Driven Jaynes–Cummings model with a Kerr term: bounds on ⟨a†a⟩

A doublet (σz = ±1, σ₊ = σ₋† = |↑⟩⟨↓|) couples to an untruncated oscillator a. In units of a's quantum,
H = a†a + 0.5σz + 0.02a†²a² + 1.5(aσ₊ + a†σ₋) + 0.25(σ₊ + σ₋).
Enclose ⟨a†a⟩ in the lowest of the states that H connects to |0,↓⟩ (no quanta).

Bounds are rounded outwards (lower ones down, upper ones up), and pivots are rounded down. Widths come from the printed numbers.

aσ₊ annihilates |0,↓⟩, and σ₊ and a†σ₋ alternately generate |0,↓⟩, |0,↑⟩, |1,↓⟩, |1,↑⟩, |2,↓⟩, …. In this chain d(n) = ⟨n|H|n⟩ and β(n) = ⟨n−1|H|n⟩², counting sites from 0.
|j,↓⟩: d(2j) = 0.02j² + 0.98j − 0.5, β(2j) = 2.25j.
|j,↑⟩: d(2j+1) = 0.02j² + 0.98j + 0.5, β(2j+1) = 0.0625.
Thus d = −0.5, 0.5, 0.5, 1.5, 1.54, 2.54, 2.62, 3.62, … and β = 0, 0.0625, 2.25, 0.0625, 4.5, 0.0625, 6.75, 0.0625, ….

The lowest state is a trial state for H + εa†a, whose lowest level therefore obeys E(ε) ≤ E(0) + ε⟨a†a⟩. So E(0) is needed from above, and E(±ε) from below. The state ψ = (42, −100, 99, −29, 24, −3, 2) has Σψ² = 22995 and Σdψ² = −882 + 5000 + 4900.5 + 1261.5 + 887.04 + 22.86 + 10.48 = 11200.38, and the links subtract 2(4200√0.0625 + 9900√2.25 + 2871√0.0625 + 696√4.5 + 72√0.0625 + 6√6.75) ≥ 36255.5, so ⟨H⟩ ≤ (11200.38 − 36255.5)/22995 ≤ −1.0895. Its own value of a†a, (9801 + 841 + 1152 + 18 + 12)/22995 ≈ 0.514, is no bound.

For ε = 0.05, d(2j) = 0.02j² + 1.03j − 0.5 and d(2j+1) = 0.02j² + 1.03j + 0.5. For any weight q > 0, a link can lower the energy by at most qψ(n)² + (β/q)ψ(n−1)², by a completed square. So H ≥ diag R, with R(n) = d(n) − q(n) − β(n+1)/q(n+1) and q(0) = 0. The weights q(2j) = j and q(2j+1) = 1 give
R(2j) = 0.02j² + 1.03j − 0.5 − j − 0.0625 = 0.02j² + 0.03j − 0.5625,
R(2j+1) = 0.02j² + 1.03j + 0.5 − 1 − 2.25 = 0.02j² + 1.03j − 2.75.
Beyond site 6, R(n) ≥ R(8) = −0.1225 ≥ x = −1.0647, so there the pivots of H − x, eliminated inwards by p(n) = d(n) − x − β(n+1)/p(n+1), are at least q(n). From q(7) = 1, rounding down:
p(6): 3.8347 − 0.0625/1 → 3.7722
p(5): 3.7047 − 6.75/3.7722 → 1.9152
p(4): 2.7047 − 0.0625/1.9152 → 2.672
p(3): 2.6147 − 4.5/2.672 → 0.9305
p(2): 1.6147 − 0.0625/0.9305 → 1.5475
p(1): 1.5647 − 2.25/1.5475 → 0.1107
p(0): 0.5647 − 0.0625/0.1107 → 0.0001
All are positive, so E(0.05) ≥ −1.0647.

For ε = −0.05, d(2j) = 0.02j² + 0.93j − 0.5 and d(2j+1) = 0.02j² + 0.93j + 0.5. The same q gives R(2j) = 0.02j² − 0.07j − 0.5625 and R(2j+1) = 0.02j² + 0.93j − 2.75. Beyond site 6, R(n) ≥ R(8) = −0.5225 ≥ x = −1.116, and from q(7) = 1:
p(6): 3.586 − 0.0625/1 → 3.5235
p(5): 3.556 − 6.75/3.5235 → 1.6402
p(4): 2.556 − 0.0625/1.6402 → 2.5178
p(3): 2.566 − 4.5/2.5178 → 0.7787
p(2): 1.566 − 0.0625/0.7787 → 1.4857
p(1): 1.616 − 2.25/1.4857 → 0.1015
p(0): 0.616 − 0.0625/0.1015 → 0.0002
So E(−0.05) ≥ −1.116.

Hence ⟨a†a⟩ ≥ (−1.0647 + 1.0895)/0.05 = 0.496 and ⟨a†a⟩ ≤ (−1.0895 + 1.116)/0.05 = 0.53. With more digits in the energies, and ⟨a†a⟩ ≈ 0.512 as the scale:
last site kept | ε | lower | upper | width/⟨a†a⟩
3 | ±0.1 | −0.10 | 1.23 | 2.6
3 | ±0.01 | −5.9 | 7.0 | 25
3 | ±0.001 | −64 | 65 | 252
6 | ±0.1 | 0.487 | 0.542 | 0.11
6 | ±0.01 | 0.5080 | 0.5164 | 0.016
6 | ±0.001 | 0.497 | 0.528 | 0.061
10 | ±0.1 | 0.487 | 0.542 | 0.11
10 | ±0.01 | 0.5094 | 0.5148 | 0.011
10 | ±0.001 | 0.51181 | 0.51234 | 0.0010

The curvature −E″(0) ≈ 0.53 adds about 0.53|ε| to the width at small ε, while errors in the energies are divided by |ε|. From the row with last site 10 and ε = ±0.001, 0.51181 ≤ ⟨a†a⟩ ≤ 0.51234.